Quantum Max Cut on a graph with 10 vertices and 18 edges

On 10 qubits, hᵢⱼ = (1 − SWAPᵢⱼ)/2 projects on a singlet. Bound the top eigenvalue λ of Σ hᵢⱼ over the 18 edges 1–2, 1–4, 1–10, 2–3, 2–7, 2–9, 3–4, 3–6, 4–5, 4–8, 5–6, 5–8, 5–10, 6–7, 6–10, 7–8, 8–9, 9–10.

Bounds are rounded outwards (lower ones down, upper ones up). Percentages come from the printed bounds, and the share of λ that the matching achieves is rounded down.

Any state's score bounds λ from below. A maximum cut, {1,3,5,7,9} | {2,4,6,8,10}, misses 4–8, 6–10, and scores 16/2 as a product state. Singlets on the matching 1–4, 2–9, 3–6, 5–10, 7–8 leave 1/4 on the other edges, and score 5 + 13/4 = 8.25.

From above, a star of d edges has Σh ≤ (d+1)/2, so the positive parts of 2⟨h⟩ − 1 form a fractional matching. Its dual, yᵢ + yⱼ ≥ 1 with y = 1 on {2,4,6,8,10} (0 elsewhere), gives λ ≤ (18 + 5)/2 = 11.5.

Squares of Hermitian operators are nonnegative, and expand by h² = h and {hᵢⱼ, hᵢₖ} = (hᵢⱼ + hᵢₖ − hⱼₖ)/2. Images are under the 8 symmetries generated by (3 9)(4 10)(6 8) and (1 3)(6 10)(7 9).
  (2 − (h₁,₂ + h₁,₄ + h₁,₁₀))² = 4 − 2(h₁,₂ + h₁,₄ + h₁,₁₀) − 0.5(h₂,₄ + h₂,₁₀ + h₄,₁₀), weight 3, 4 images
  (3 − 2(h₄,₅ + h₄,₈ + h₅,₈))² = 9 − 6(h₄,₅ + h₄,₈ + h₅,₈), weight 1, 2 images
The weighted sum is ≥ 0, with constant 4×3×4 + 2×9 = 66. Dropping non-edges, each coefficient of −h should reach 6:
  1–2, 2–3, 2–7, 2–9: 3×2 = 6
  8 edges like 1–4: 3×2 = 6
  4–5, 5–6, 5–8, 5–10: 6
  4–8, 6–10: 6
So λ ≤ 66/6 = 11.

Diagonalization certifies 10.32260 ≤ λ ≤ 10.32261. Measured from the lower end, the stars are 11% off and these squares 6.6%. At level k of a hierarchy, a semidefinite program finds the best sum of squares of degree-k polynomials in Paulis or swaps:
  Pauli level 1 (11 moments): λ ≤ 15.0001, 45% off
  swap level 1 (108 moments): λ ≤ 10.4698, 1.4% off
  Pauli level 2 (108 moments, 0.1 s): λ ≤ 10.3724, 0.48% off
  swap level 1 plus products of two edges (456 moments, 0.6 s): λ ≤ 10.32261, <0.001% off

Uncertified ⟨h⟩ at swap level 1 (in brackets, the top eigenstate), for one edge of each symmetry class: 0.60 (0.59) on 1–2, 0.67 (0.67) on 1–4, 0.59 (0.59) on 4–5, 0.18 (0.11) on 4–8. The relaxation puts 12.008 on the 36 pairs within {1,2,3,4,6…10}, where a total spin ≥ 1/2 allows (9 − 1)(9 + 3)/8 = 12. That constraint alone gains almost nothing.

Total spin 5 scores 0. For each lower total spin S, the top eigenvalue, and its bound from swap level 1 with ⟨hS²⟩ = S(S+1)⟨h⟩ imposed:
  S = 4, irrep [9,1], dimension 10 − 1 = 9: x/2 ≈ 3.281, where x² − 9x + 16 = 0; bound 3.321
  S = 3, irrep [8,2], dimension 45 − 10 = 35: 6.088; bound 6.278
  S = 2, irrep [7,3], dimension 120 − 45 = 75: 8.173; bound 8.421
  S = 1, irrep [6,4], dimension 210 − 120 = 90: 9.589; bound 9.817
  S = 0, irrep [5,5], dimension 252 − 210 = 42: 10.323; bound 10.458
Only S = 0 has a bound reaching λ.

By the printed squares alone, the matching achieves 8.25/11 ≥ 75.0% of λ.